Five impenetrable particles of unequal masses

Point particles of masses 4, 1, 4, 6 and 6 keep that order in a hard box of length 1. H = −Σ(1/mᵢ)∂ᵢ², and ψ vanishes at every contact, so this is a billiard in a 5-simplex. Bound its ground energy E, in units of π².

Bounds are rounded outwards (lower ones down, upper ones up). Percentages come from the printed bounds.

Equal masses m are free fermions with E = 55/m, and adding mass lowers E, so 55/6 ≤ E ≤ 55.

Let s₀, …, s₅ be the gaps. Their product φ is positive, and its local energy Hφ/φ, whose minimum is a lower bound (Barta), is 1/(2s₀s₁) + 2/(s₁s₂) + 1/(2s₂s₃) + 1/(3s₃s₄) + 1/(3s₄s₅). Apply AM–GM with the weights (5, 8, 4, 3, 5)/25. The resulting monomial is least at s = (5, 13, 12, 7, 8, 5)/50, so π²E ≥ 8×25³/(5¹⁰·7⁷·8¹⁶·12¹²·13¹³·16⁴·18³·20⁵·30⁵)^(1/25), or E ≥ 10.28.

Dropping the kinetic energy of every (k + 1)-th particle turns it into a wall that may stand anywhere. A block between walls costs e/length², and by Hölder the blocks together cost at least (Σ∛e)³. Unequal blocks are triangles and tetrahedra, certified by finite elements. Their e and all cube roots are rounded down.

k | frozen particles | blocks' masses and e | cost
1 | 1, 3, 5 | (1) 1; (6) 1/6 | (1 + 0.550)³ ≥ 3.723
1 | 2, 4 | (4) 1/4; (4) 1/4; (6) 1/6 | (0.629 + 0.629 + 0.550)³ ≥ 5.910
2 | 1, 4 | (1, 4) 2.812; (6) 1/6 | (1.411 + 0.550)³ ≥ 7.541
2 | 2, 5 | (4) 1/4; (4, 6) 1.031 | (0.629 + 1.010)³ ≥ 4.402
2 | 3 | (4, 1) 2.812; (6, 6) 5/6 | (1.411 + 0.941)³ ≥ 13.01
3 | 1, 5 | (1, 4, 6) 5.678 | (1.784)³ ≥ 5.677
3 | 2 | (4) 1/4; (4, 6, 6) 2.713 | (0.629 + 1.394)³ ≥ 8.279
3 | 3 | (4, 1) 2.812; (6, 6) 5/6 | (1.411 + 0.941)³ ≥ 13.01
3 | 4 | (4, 1, 4) 6.027; (6) 1/6 | (1.819 + 0.550)³ ≥ 13.29

Each particle moves in k of its k + 1 rows, so E ≥ 3.723 + 5.910 ≥ 9.633, E ≥ (7.541 + 4.402 + 13.01)/2 ≥ 12.47 and E ≥ (5.677 + 8.279 + 13.01 + 13.29)/3 ≥ 13.41. From above, try Πsᵃ, with a power a for each gap.

gap | adjacent Σ1/m | a | Σ(1/m)/(2a − 1) | mean s
s₀ | 1/4 | 1 | 1/4 | 3/22 = 0.136
s₁ | 1/4 + 1 = 5/4 | 7/4 | 1/2 | 4.5/22 = 0.205
s₂ | 1 + 1/4 = 5/4 | 7/4 | 1/2 | 4.5/22 = 0.205
s₃ | 1/4 + 1/6 = 5/12 | 5/4 | 5/18 | 3.5/22 = 0.159
s₄ | 1/6 + 1/6 = 1/3 | 5/4 | 2/9 | 3.5/22 = 0.159
s₅ | 1/6 | 1 | 1/6 | 3/22 = 0.136

With Σ(2a + 1) = 22 and the fourth column's sum, Dirichlet's integral gives π²E ≤ 21×20×(23/12)/4. A polynomial factor improves on it:

degree | terms | E ≤ | excess over 13.41 | time
0 | 1 | 20.40 | 52% | 3 ms
1 | 6 | 19.66 | 47% | 3 ms
2 | 21 | 18.36 | 37% | 4 ms
3 | 56 | 17.80 | 33% | 5 ms

So 13.41 ≤ E ≤ 17.80, where the lower bound is that of k = 3. The last trial state has the mean gaps (0.134, 0.224, 0.223, 0.157, 0.145, 0.117).